Three qubits on a triangle with YY coupling, and two modes with transverse coupling

With Pauli matrices X, Y, Z and untruncated oscillators a and b, in units of a's quantum,
H = Y₁Y₂ + Y₁Y₃ + Y₂Y₃ + a†a + 2b†b + 0.4(X₁ + X₂ + X₃)(a + a†) + 0.4(X₁ − X₃)(b + b†).
Bound the ground energy E from below, by sums of squares and by constraints on the ground state's moments.

Bounds are rounded outwards (lower ones down, upper ones up). Gaps and percentages come from the printed numbers, unless stated otherwise.

H is real and commutes with X₁X₂X₃, Y₁Y₂Y₃(−1)^(a†a + b†b) and the relabelling (3 → 1, 1 → 3, b → −b). A Ritz state with up to 12 quanta gives E ≤ −1.96910168, which is S ≈ 0.969 below the uncoupled level at −1.000. Dropping the squares A†A with A = 0.4(X₁ + X₂ + X₃) + a and 2A†A with A = 0.2(X₁ − X₃) + b leaves −0.64 − 0.32(X₁X₂ + X₂X₃) + Y₁Y₂ + Y₁Y₃ + Y₂Y₃ − 0.16X₁X₃, so E ≥ −2.2240, a gap of 0.26 S.

Any other squares A†A may be dropped too, if what remains acts on the qubits alone. Letting A combine a, a†, b, b† and qubit operators of the same symmetry gives −1.9839, closing 94% of that gap. Further terms in A, the best pair first, with the runners-up in brackets:
X₁X₃a and X₁X₃a†: −1.9786, 96% closed (in their place, the pair with Z₁Z₃a would reach about −1.9819 and that with Z₁Z₃b −1.9838).
(X₁X₂a − X₂X₃a) and (X₁X₂a† − X₂X₃a†): −1.9759, 97% closed (in their place, the pair with (i(Y₁X₂Z₃a − Z₁X₂Y₃a)) would reach about −1.9761 and that with Y₁Y₃a −1.9771).
X₁X₃b and X₁X₃b†: −1.9708, 99% closed (in their place, the pair with (i(Y₁X₂Z₃a − Z₁X₂Y₃a)) would reach about −1.9731 and that with Y₁Y₃b −1.9745).
(X₁X₂a + X₂X₃a) and (X₁X₂a† + X₂X₃a†): −1.96989, 99.7% closed (in their place, the pair with (i(Y₁X₂Z₃a − Z₁X₂Y₃a)) would reach about −1.97017 and that with Y₁Y₃a −1.97041).

Pruned and rounded, such a certificate is H = R + Σ Qᵢⱼvᵢ†vⱼ, with Q positive semidefinite and given by its lower triangle:
v = (X₁ + X₃, i(Y₁Z₃ + Z₁Y₃), X₁X₂X₃, X₁Z₂Z₃ + Z₁Z₂X₃, Z₁X₂Z₃, a, a†, X₁X₃a, X₁X₃a†),
Q = [0.166; 0.005, 0.041; 0.134, 0.101, 0.344; −0.093, −0.071, −0.24, 0.169; 0.038, −0.118, −0.256, 0.18, 0.361; 0.057, 0.044, 0.148, −0.103, −0.111, 0.065; −0.057, −0.044, −0.148, 0.103, 0.111, −0.064, 0.065; 0.345, −0.022, 0.201, −0.139, 0.176, 0.086, −0.086, 0.749; 0.055, 0.066, 0.199, −0.139, −0.176, 0.086, −0.086, 0.064, 0.121].
v = (X₁ − X₃, b),
Q = [0.081; 0.4, 2].
Expanding reproduces H's terms with oscillators, for example:
X₁a: 0.057 − 0.057 + 0.345 + 0.055 = 0.4
X₂a: 0.201 + 0.199 = 0.4
X₁b: 0.4
a†a: 0.065 + 0.065 + 0.749 + 0.121 = 1
b†b: 2
iY₁Z₂a: −0.139 + 0.139 = 0
iY₁Z₃a: −0.044 − 0.044 + 0.022 + 0.066 = 0
X₁X₂X₃a: 0.148 − 0.148 = 0
X₁Z₂Z₃a: −0.103 + 0.103 = 0
Y₁X₂Y₃a: −0.176 + 0.176 = 0
What remains is R = −1.805 − 0.032(X₁X₂ + X₂X₃) + 0.16(Y₁Y₂ + Y₂Y₃) + 0.044(Z₁Z₂ + Z₂Z₃) − 0.08X₁X₃ + 0.13Y₁Y₃ + 0.02Z₁Z₃, whose lowest eigenvalue gives E ≥ −2.013. This short version closes 83% of the first gap.

Allowing every A that is linear in the oscillators is the same as minimizing ⟨H⟩ over moments of degree 2 with all ⟨A†A⟩ ≥ 0, and gives −1.969114. An eigenstate also has ⟨[H, O]⟩ = 0, which that optimum violates. Of the most violated cases, these four gain most, with shares from unrounded bounds:
[H, X₁X₃b²] = 0.8(X₁b − X₃b) − 4X₁X₃b² − 2i(X₁Y₂Z₃b² + Z₁Y₂X₃b²) has the mean 0.0012. Imposed alone, it closes 1.1% of what is left.
[H, X₁X₂b²] = −0.8X₂b + 0.8X₁X₂X₃b − 4X₁X₂b² − 2i(X₁Z₂Y₃b² + Z₁X₂Y₃b²) has the mean 8.8e-4. Imposed alone, it closes under 1% of what is left.
[H, Y₁X₂Y₃a] = −0.4Y₁Y₃ + 0.4i(Y₁X₂Z₃ + Z₁X₂Y₃) − 2i(Y₁Z₂a + Z₂Y₃a) − Y₁X₂Y₃a + 0.8i(Y₁X₂Z₃a² + Y₁X₂Z₃a†a + Z₁X₂Y₃a² + Z₁X₂Y₃a†a − Y₁X₂Z₃ab − Y₁X₂Z₃b†a + Z₁X₂Y₃ab + Z₁X₂Y₃b†a) has the mean −3.7e-4. Imposed alone, it closes under 1% of what is left.
[H, X₁X₂a²] = −0.8(X₁a + X₂a) − 0.8X₁X₂X₃a − 2X₁X₂a² − 2i(X₁Z₂Y₃a² + Z₁X₂Y₃a²) has the mean 4.8e-4. Imposed alone, it closes under 1% of what is left.
A ground state has ⟨O†[H, O]⟩ ≥ 0 as well, since O cannot lower its energy. The cases that limit the fourth moments are
O = a²: ⟨0.8(X₁a†²a + X₂a†²a + X₃a†²a) + 2a†²a²⟩ ≤ 0.
O = ab: ⟨0.4(X₁a†b†a − X₃a†b†a + X₁a†b†b + X₂a†b†b + X₃a†b†b) + 3a†b†ab⟩ ≤ 0.
O = b²: ⟨0.8(X₁b†²b − X₃b†²b) + 4b†²b²⟩ ≤ 0.

In the table O runs over the products whose commutator fits the degree, and ⟨Oᵢ†[H, Oⱼ]⟩ is a positive matrix.
constraints | moments | lower bound | gap/S | time
degree 2: squares | 68 | −1.969114 | 1.3e-5 | 20 ms
and [H, O] | 68 | −1.9691086 | 7.1e-6 | 20 ms
and O†[H, O] | 68 | −1.9691085 | 7.0e-6 | 80 ms
degree 4: squares alone | 297 | −1.969114 | 1.3e-5 | 0.3 s
and O†[H, O] for O = a², ab, b² | 297 | −1.9691029 | 1.3e-6 | 0.3 s
and [H, O] | 297 | −1.96910216 | 5.0e-7 | 0.3 s
and O†[H, O] | 297 | −1.96910171* | 3.1e-8 | 5 s
*Proved, but the solver was too inaccurate to tell whether these constraints give more.
Squares of degree 4 alone gain nothing, as their quartic terms cannot cancel. The solver's residuals are bounded with the ground state's ‖aᵏψ‖ ≤ 1.2ᵏ and ‖bᵏψ‖ ≤ 0.4ᵏ, which follow from taking those powers for O. Maximizing ⟨H⟩ under the last row's constraints gives E ≤ −1.9691015 with no trial state.

With ⟨H⟩ held below the Ritz bound, the sixth row encloses these moments of the equal mixture of ground states:
moment | first row's optimum (uncertified) | proved
⟨Y₁Y₂⟩ | −0.280 | [−0.2801, −0.2800]
⟨Y₁Y₃⟩ | −0.237 | [−0.2372, −0.2371]
⟨X₁a⟩ | −0.938 | [−0.9377, −0.9376]
⟨X₂a⟩ | −0.929 | [−0.9291, −0.9290]
⟨X₁b⟩ | −0.016 | [−0.0165, −0.0164]
⟨a²⟩ | 1.122 | [1.1217, 1.1218]
⟨a†a⟩ | 1.090 | [1.0899, 1.0900]
⟨b†b⟩ | 0.004 | [0.0039, 0.0040]